Casimir bounds for Fe₁₀ as a 10-site fragment of the simple cubic lattice

All 10 sites are Fe³⁺ (s = 5/2). H = Σ J Sᵢ·Sⱼ over 12 bonds (model values, cm⁻¹):
J = 60 on 1–2, 2–3, 2–5, 3–4, 3–6, 5–6, 5–7, 5–9, 6–8, 6–10
J = 40 on 7–8, 9–10
Bound E₀, the lowest of its 6.0×10⁷ energies, by splitting H into solvable pieces.

Bounds, including those in the coupled state's steps, are rounded outwards (lower ones down, upper ones up). Gaps, the slack and its shares come from the printed numbers.

If H is a sum of pieces, E₀ is at least the sum of their lowest eigenvalues. S(A) sums the spins on the sites A, so S(A)² = Σ s(s+1) + 2Σ Sᵢ·Sⱼ. Two such spins of sizes a and b, coupled to c (written a ⊗ b → c), have S(A)·S(B) = [c(c+1) − a(a+1) − b(b+1)]/2. Images are under the 4 symmetries generated by (1 4)(2 3)(5 6)(7 8)(9 10) and (7 9)(8 10).

Minimizing each bond, E₀ ≥ −10×60×(5/2)×(5/2 + 1) − 2×40×(5/2)×(5/2 + 1) = −5950. That would need S₅·S(2,6,7,9) = −4×8.75 = −35, below its minimum −27.5.

A star is a site with some of its neighbours. A linear program shares the couplings among stars:
  30 S₂·S(1,3,5) ≥ −30×(5/2)×(15/2 + 1) = −637.5; likewise S₃·S(2,4,6)
  30 S₅·S(6,7,9) ≥ −30×(5/2)×(15/2 + 1) = −637.5; likewise S₆·S(5,8,10)
  30 S₂·S(1,5) ≥ −30×(5/2)×(5 + 1) = −450; likewise S₃·S(4,6)
  10 S₅·S(7,9) ≥ −10×(5/2)×(5 + 1) = −150; likewise S₆·S(8,10)
  20 S₇·S(5,8) ≥ −20×(5/2)×(5 + 1) = −300; likewise S₈·S(6,7), S₉·S(5,10) and S₁₀·S(6,9)
Pairs in several pieces get their full J: 2×30 = 60 on 1–2, 2–3, 2–5, 5–6; 30 + 20 + 10 = 60 on 5–7; 2×20 = 40 on 7–8 (and pairs equivalent by symmetry). So E₀ ≥ −2×637.5 − 2×637.5 − 2×450 − 2×150 − 4×300 = −4950. Bicliques such as S(2,6)·S(3,5) gain nothing.

Any state's mean energy bounds E₀ from above. A collinear state with 2, 4, 6, 7, 9 down satisfies every bond and gives −10×375 − 2×250 = −4250. In a coupled state Sᵢ acts as gᵢS(A) (projection theorem), with g = 1 at first. Joining A to B adds the energy K times the product S(A)·S(B), where K = Σ J gᵢgⱼ over the bonds between them:
  Align S(2,4,7,9) to 10: g = 1/4.
  Align S(3,5,8,10) to 10: g = 1/4.
  S₁ with S(2,4,7,9), 5/2 ⊗ 10 → 15/2: product (63.75 − 8.75 − 110)/2 = −27.5, K = 60×(1/4) = 15, energy −412.5; g scales by (8.75 − 27.5)/63.75 = −5/17 and 22/17.
  S(1,2,4,7,9) with S₆, 15/2 ⊗ 5/2 → 10: product (110 − 63.75 − 8.75)/2 = 18.75, K = 0, energy 0; g scales by (63.75 + 18.75)/110 = 3/4 and 1/4.
  S(1,2,4,6,7,9) with S(3,5,8,10), 10 ⊗ 10 → 0: product (0 − 110 − 110)/2 = −110, K = 5×60×(33/136)×(1/4) + 4×60×(1/4)×(1/4) + 2×40×(33/136)×(1/4) = 5175/136, energy < −4185.6.
So E₀ ≤ −412.5 − 4185.6 = −4598.1, with S = 0.

method | certified E₀ | relative gap to −4726.9
12 bonds | ≥ −5950.0 | 26%
+ 34 stars | ≥ −4950.0 | 4.7%
+ 3 bicliques | ≥ −4950.0 | 4.7%
+ mixtures of S(A)², S(B)², S(A)·S(B) (0.3 s) | ≥ −4950.0 | 4.7%
SDP, ⟨O†O⟩ ≥ 0 for O linear in the spins (18 moments, <0.1 s) | ≥ −5950.1 | 26%
SDP, O quadratic (336 moments, 0.2 s) | ≥ −4732.9 | 0.13%
collinear | ≤ −4250.0 | 10%
coupled | ≤ −4598.1 | 2.7%
matrix-product state (80 multiplets kept, S = 0, 1 s) | ≤ −4726.9 | 0

Uncertified ⟨Sᵢ·Sⱼ⟩, averaged over images, in the matrix-product state (coupled state in brackets): −7.50 (−6.77) on 1–2, −6.67 (−6.67) on 2–3, −6.49 (−6.77) on 2–5, −6.55 (−6.88) on 5–6, −6.93 (−6.77) on 5–7, −7.38 (−6.67) on 7–8. The last split's slack, −4726.9 + 4950 = 223.1, divides among its pieces by how far their means in that state (from unrounded correlations) exceed their minima:
piece | mean | minimum | share with images
30 S₂·S(1,5) | −419.7 | −450 | 27%
20 S₇·S(5,8) | −286.3 | −300 | 25%
30 S₅·S(6,7,9) | −612.6 | −637.5 | 22%
30 S₂·S(1,3,5) | −620 | −637.5 | 16%
10 S₅·S(7,9) | −138.7 | −150 | 10%